Rydberg blockade on a 21-site patch of the square lattice, at detuning Δ = 0.5

21 atoms sit on a square grid of spacing 1 (dots are empty):
  1  2  3  4  5
  6  7  8  9 10
 11 12 13 14 15
 16 17 18 19 20
  .  . 21  .  .
A radius of 2.1 blockades 81 pairs. No such pair may be doubly excited. In units of half the Rabi frequency, H = −Σ σˣᵢ − Δk on the allowed configurations, where k counts excited atoms and Δ = 0.5. Bound the lowest energy E₀.

Bounds, including those on Hψ/ψ, ⟨k⟩ and the cliques' levels, are rounded outwards (lower ones down, upper ones up). Widths come from the printed bounds.

Keeping the blockade only inside the cliques {1,11}, {2,6,7,8,12}, {3,4,5,9}, {10,14,15,20}, {13,17,18,19,21}, {16} enlarges the space, which can only lower the energy. Each clique is then a superatom whose drive grows as √size, with lowest level −(0.5 + √(0.25 + 4×5))/2 = −2.5, −(0.5 + √(0.25 + 4×4))/2 > −2.266, −(0.5 + √(0.25 + 4×2))/2 > −1.687 and −(0.5 + √(0.25 + 4×1))/2 > −1.281, so E₀ ≥ −2×2.5 − 2×2.266 − 1.687 − 1.281 = −12.5.

Off-diagonal elements are ≤ 0, so E₀ ≥ min Hψ/ψ for any ψ > 0 (Barta). The N(k) configurations with k excitations leave at most F(k) atoms free to be excited. Take ψ = 0.61ᵏ. Then Hψ/ψ (last column) is lowest for an excited set that leaves the most free:
k | N | such a set | its free atoms | F | −k/0.61 − 0.5k − 0.61F ≥
0 | 1 | {} | {1…21} | 21 | −12.81
1 | 21 | {21} | {1…12,14,15,16,20} | 16 | −11.9
2 | 129 | {16,21} | {1…5,7,8,9,10,14,15,20} | 12 | −11.6
3 | 274 | {1,16,21} | {4,5,8,9,10,14,15,20} | 8 | −11.3
4 | 181 | {1,16,20,21} | {4,5,8,9} | 4 | −11
5 | 31 | {1,5,8,16,20} | {21} | 1 | −11.31
6 | 1 | {1,5,8,16,20,21} | {} | 0 | −12.84
So this ψ gives E₀ ≥ −12.84. From above, ψ = 0.5ᵏ weights the rows by N×0.25ᵏ ≈ 1, 5.25, 8.06, 4.28, 0.707, 0.0303, 0.000244. The unrounded weights give ⟨k⟩ ≥ 1.924, so E₀ ≤ −(0.5 + 2/0.5)⟨k⟩ ≤ −8.65.

Now let ψ be any function of k. Barta gives E₀ ≥ −11.39 if every ratio r(k) = ψ(k+1)/ψ(k) has F(k)r(k) ≤ 11.39 − 0.5k − k/r(k−1). Rounding each down:
  r(0) = 11.39/21 → 0.542
  r(1) = (11.39 − 0.5 − 1/0.542)/16 → 0.565
  r(2) = (11.39 − 1 − 2/0.565)/12 → 0.57
  r(3) = (11.39 − 1.5 − 3/0.57)/8 → 0.578
  r(4) = (11.39 − 2 − 4/0.578)/4 → 0.617
  r(5) = (11.39 − 2.5 − 5/0.617)/1 → 0.786
and finally 11.39 − 3 − 6/0.786 ≈ 0.76 ≥ 0. This is a tridiagonal eigenproblem with squared off-diagonals (k+1)F(k) = 21, 32, 36, 32, 20, 6. Rayleigh's upper bound replaces F(k) by its mean (k+1)N(k+1)/N(k), giving 21, 2²×129/21 ≈ 24.6, 3²×274/129 ≈ 19.1, 4²×181/274 ≈ 10.6, 5²×31/181 ≈ 4.28, 6²×1/31 ≈ 1.16.

Or each excited atom brings its own factor:
atoms | neighbours | factor | true occupation ≈
21 | 21: {13,17,18,19} | 0.9 | 0.40
1, 5 | 1: {2,3,6,7,11} | 0.7 | 0.25
16, 20 | 16: {6,11,12,17,18} | 0.79 | 0.30
2, 4 | 2: {1,3,4,6,7,8,12} | 0.55 | 0.09
6, 10 | 6: {1,2,7,8,11,12,16} | 0.44 | 0.04
11, 15 | 11: {1,6,7,12,13,16,17} | 0.49 | 0.07
3 | 3: {1,2,4,5,7,8,9,13} | 0.57 | 0.04
17, 19 | 17: {7,11,12,13,16,18,19,21} | 0.35 | 0.04
18 | 18: {8,12,13,14,16,17,19,20,21} | 0.35 | 0.02
7, 9 | 7: {1,2,3,6,8,9,11,12,13,17} | 0.41 | 0.05
12, 14 | 12: {2,6,7,8,11,13,14,16,17,18} | 0.44 | 0.05
8 | 8: {2,3,4,6,7,9,10,12,13,14,18} | 0.6 | 0.10
13 | 13: {3,7,8,9,11,12,14,15,17,18,19,21} | 0.35 | 0.03
Of the 638 configurations, none is worse than the first of these three:
  {4,7,15,16,21} excited, none free: −2.5 − 1/0.55 − 1/0.41 − 1/0.49 − 1/0.79 − 1/0.9 ≥ −11.175
  {2,5,11,14,21} excited, none free: −2.5 − 1/0.55 − 1/0.7 − 1/0.49 − 1/0.44 − 1/0.9 ≥ −11.172
  {1,5,8,16,20,21} excited, none free: −3 − 2/0.7 − 1/0.6 − 2/0.79 − 1/0.9 ≥ −11.167
So E₀ ≥ −11.175, against −12.84 with one factor.

Barta's and Rayleigh's bounds, each optimized separately, with parameters counted after symmetry and widths relative to the 6.1155 that driving provably gains below −3:
  ψ(k), from the two tridiagonal eigenvalues (6 parameters): [−11.3807, −8.7230], 43%
  a factor per excited atom (13 parameters): [−11.1399, −9.0503], 34%
  × a function of k (18 parameters): [−10.0335, −9.0737], 16%
  × a factor per free atom (30 parameters, 0.1 s): [−9.3401, −9.1108], 3.7%
  × pair factors at distance 2 in the blockade graph (78 parameters, 0.5 s): [−9.2164, −9.1128], 1.7%
  eigenvector (all 638 configurations): [−9.1156, −9.1155]

Eigenvectors also give E₀ ≥ −8.5517 at Δ = 0.25 and −9.754 at 0.75. By concavity in Δ, the ground state's ⟨k⟩ lies between 4(9.1155 − 8.5517) = 2.2552 and 4(9.754 − 9.1155) = 2.554.